A Delsarte–Yudin test of an eigenspace embedding of the Hoffman–Singleton graph with all antipodes as a ground state of −ln r on S²⁷

N = 100 classical particles lie on the unit sphere in ℝ²⁸, and r is the chord between two. The energy E sums −ln r over all 4950 pairs, and E₀ is its minimum. The candidate is the vertices of the Hoffman–Singleton graph, which is distance-regular with intersection array {7, 6; 1, 1}, projected on the eigenspace 2 of its adjacency matrix and normalized, together with their negatives.

Bounds are rounded outwards (lower ones down, upper ones up). Unlike other decimals, differences from a bound (also as percentages) use its printed value.

A vertex has 7, 42 others at graph distances 1, 2. The eigenvalue equation for the inner products t_i at distance i reads 7t₁ = 2, 1 + 6t₂ = 2t₁, so they are 2/7, −1/14. Their squares sum to 25/14 over all vertices, which confirms the dimension 50/(25/14) = 28. The negatives repeat each count with the opposite sign.

With t = x·y = 1 − r²/2, a pair has f(t) = −½ ln(2 − 2t). The zonal polynomials of S²⁷ are P₁ = t, P₂ = (28t² − 1)/27, P₃ = (10t³ − t)/9, P₄ = (320t⁴ − 60t² + 1)/261, … Decimals are calculated from unrounded values, and then rounded.
t | partners n | f | P₂ | P₃ | P₄
−1 | 1 | −0.6931472 | 1 | −1 | 1
−2/7 | 7 | −0.4722308 | 1/21 | 2/343 | −471/69629
−1/14 | 42 | −0.38107 | −2/63 | 31/4116 | 562/208887
1/14 | 42 | −0.3095196 | −2/63 | −31/4116 | 562/208887
2/7 | 7 | −0.1783375 | 1/21 | −2/343 | −471/69629
So E/N = ½ Σ n f = −17.12594. The candidate's structure factors S_k = 1 + Σ n P_k are S₁ = 0, S₂ = 0, S₃ = 0, S₄ = 21200/9947, so it's a 3-design. Any configuration's S_k are sums of squares, and for h = Σ c_k P_k,
2E/N = 100c₀ − h(1) + Σ n (f − h) + Σ_(k≥1) c_k S_k.
A bound needs h ≤ f and c₁, c₂, … ≥ 0.

In an ideal 3-design, the 99 partners would have Σt = −1, Σt² = 18/7, Σt³ = −1. Gauss quadrature puts them at the roots of 497t² + 189t − 11, that is at −0.4316, 0.0513, with weights 12.59, 86.41. Let h touch f nearby. The divided differences of f at −3/7, −3/7, 1/15, 1/15 are
order 0: −0.5249111, −0.5249111, −0.3120772, −0.3120772
order 1: 0.35, 0.4297608, 0.5357143
order 2: 0.1610554, 0.2139446
order 3: 0.1067955
Newton's products expand as
t + 3/7 = 3/7 + P₁
(t + 3/7)² = 43/196 + (6/7) P₁ + (27/28) P₂
(t + 3/7)²(t − 1/15) = 47/2940 + (111/490) P₁ + (747/980) P₂ + (9/10) P₃
So h = −0.3378702 + 0.5122399 P₁ + 0.2367077 P₂ + 0.09611591 P₃. The slack f − h = (t + 3/7)²(t − 1/15)² f⁽⁴⁾(ξ)/24 is nonnegative, like every derivative of f. Hence E₀/N ≥ (100c₀ − h(1))/2 ≈ (100 × (−0.3378702) − 0.507193)/2, and
−17.1472 ≤ E₀/N ≤ −17.1259.

These bounds differ by 0.0213, which is 4.9% of the 0.437 saved over random positions. Of the slack, 38.7% comes from t = −1, 2.7% from t = −2/7, 17.8% from t = −1/14, under 0.1% from t = 1/14 and 40.8% from t = 2/7. The candidate is not a ground state: numerical descent reaches a verified E/N ≤ −17.1383, which is below the candidate's E/N by 0.0124, or 58% of the gap. So −17.1472 ≤ E₀/N ≤ −17.1383.

Lower degrees give −17.41 (degree 1, contacts at −0.01) and −17.207 (degree 2, contacts at −1, 0.016).